Free energy of the three-species Widom–Rowlinson gas on the honeycomb lattice

The infinite honeycomb lattice has sites A and B in each cell (x,y). The bonds are A–B, A–B(−1,0), A–B(0,−1) and their translates, where a bare letter means cell 0. Each site is empty (0, with n = 0) or holds a particle a, b or c (n = 1). cᵢⱼ is 1 for two particles of different species and otherwise 0. The Boltzmann weight has a factor (1 − cᵢⱼ) for each bond and 8^nᵢ for each site. Z sums these weights on a box of N sites with free boundaries. Bound p = lim (ln Z)/N, which is −βf per site.

Bounds are rounded outwards (lower ones down, upper ones up). Gaps and percentages come from the printed numbers.

Give the states 0, a, b, c independent probabilities (1/9, 8/9, 0, 0) on every site, which breaks no exclusion. By Gibbs–Bogoliubov, p is at least any state's entropy plus its mean log weight, here 0.34883 + (8/9) ln 8, so p ≥ 2.1972.

Order the sites by y, then x, then letter, and write the weight as a product of one factor W per site, which depends on that site and on a few earlier ones, its shield. Summing over the last site turns its W into a number R(shield), and so on backwards, so each site multiplies Z by between min R and max R. Moving a positive factor from some sites in one W to their translates in another leaves p unchanged, and can make R more even. Each site is numbered 0, and its shield 1, 2, … is the first k of its list, but always includes those before the semicolon, with which it interacts.
A: B(−1,0), B(0,−1); B(1,−1), B(2,−1), B(3,−1), B(−2,0), B(4,−1)
B: A; B(1,−1), B(−1,0), B(2,−1), B(3,−1), B(−2,0), B(4,−1)
Shield states are listed up to permuting the species. States that break an exclusion within the shield cannot occur, and are left out.

With nothing moved, only the sites that interact with site 0 matter.
A: W = (1 − c₀₁)(1 − c₀₂) · 8^n₀, so R(00) = 1 + 3×8 = 25, R(0a) = R(a0) = R(aa) = 1 + 8 = 9, R(ab) = 1.
B: W = (1 − c₀₁) · 8^n₀, so R(0) = 1 + 3×8 = 25, R(a) = 1 + 8 = 9.
Hence 1 × 9 ≤ e^(2p) ≤ 25 × 25, and 1.098 ≤ p ≤ 3.219.

At k = 1, move factors from 2 of A to 0 of B and 1 of B to 0 of A.
A: W = (1 − c₀₁)(1 − c₀₂) · 8^n₀ · (5/2)^(−n₀ + n₂), so R(00) = 1 + 3×16/5 = 53/5, R(0a) = R(aa) = 5/2 + 8 = 21/2, R(a0) = 1 + 16/5 = 21/5, R(ab) = 5/2.
B: W = (1 − c₀₁) · 8^n₀ · (2/5)^(n₀ − n₁), so R(0) = 1 + 3×16/5 = 53/5, R(a) = 5/2 + 8 = 21/2.
Hence 5/2 × 21/2 ≤ e^(2p) ≤ 53/5 × 53/5, and 1.633 ≤ p ≤ 2.361.

At k = 2, move factors from 1 of A to 0 of B; 2 of A to 0 of B; 1 of B to 0 of A and 1,2 of A to 0,2 of B.
A: W = (1 − c₀₁)(1 − c₀₂) · 8^n₀ · (5/2)^(−n₀ + n₁ − n₁n₂ + n₂) · 4^c₁₂, so R(00) = 1 + 3×16/5 = 53/5, R(0a) = R(a0) = R(aa) = 5/2 + 8 = 21/2, R(ab) = 10.
B: W = (1 − c₀₁) · 8^n₀ · (2/5)^(2n₀ − n₀n₂ − n₁) · (1/4)^c₀₂, so R(00) = 1 + 3×32/25 = 121/25, R(0a) = 1 + 16/5 + 2×4/5 = 29/5, R(a0) = 5/2 + 16/5 = 57/10, R(aa) = 5/2 + 8 = 21/2, R(ab) = 5/2 + 2 = 9/2.
Hence 10 × 9/2 ≤ e^(2p) ≤ 53/5 × 21/2, and 1.903 ≤ p ≤ 2.357.

Next, arbitrary moved factors are optimized for each side separately, the lower one by a local search, which tries breaking the symmetry only up to k = 6. The upper bound is then the Markov entropy decomposition, which replaces the entropy per site by that of a site given its shield. Gaps are relative to Δ ≈ 2.20, the midpoint of the best bounds.
k | shield states | p ≥ | p ≤ | gap/Δ | time
1 | 7 | 2.198 | 2.354 | 7.1% | 0.2 s
2 | 10 | 2.200 | 2.274 | 3.4% | 0.2 s
3 | 26 | 2.200 | 2.231 | 1.4% | 0.3 s
4 | 86 | 2.2000 | 2.2096 | 0.44% | 0.2 s
5 | 310 | 2.2000 | 2.2063 | 0.29% | 0.8 s
6 | 1,174 | 2.2000 | 2.2030 | 0.14% | 13 s
7 | 4,566 | 2.2000 | 2.2019 | 0.086% | 28 s

Adding B(2,−1) for A and B(2,−1) for B at k = 4 divides the gap by 3.2, while adding B(3,−1) for A and B(3,−1) for B at k = 5 removes 34% of it. The table's best lower bound uses factors that break the symmetry as the product state does. The symmetric ones found give only 2.086. The Bethe approximation, 2.2004, is not excluded by the bounds. At k = 5, the upper bound is 3.219 with nothing moved, 2.3534 with one-site factors, 2.2216 with pairs, 2.2070 with triples and 2.2063 with four-site factors, as with all factors.

The local distribution that attains the k = 7 upper bound has, uncertified, ⟨nᵢ⟩ = 0.873, against 0.889 in the product state. With the weight 8^(nᵢ) changed to w^(nᵢ), w = 80/11 gives p ≤ 2.1194 and w = 44/5 gives p ≤ 2.2858. As p is convex in ln w, with slope ⟨nᵢ⟩, chords to p ≥ 2.2000 prove 0.845 ≤ ⟨nᵢ⟩ ≤ 0.901, averaged over sites. For the entropy s = p − ⟨nᵢ⟩ ln(8) that means 0.32 ≤ s ≤ 0.45, out of ln 4 = 1.386.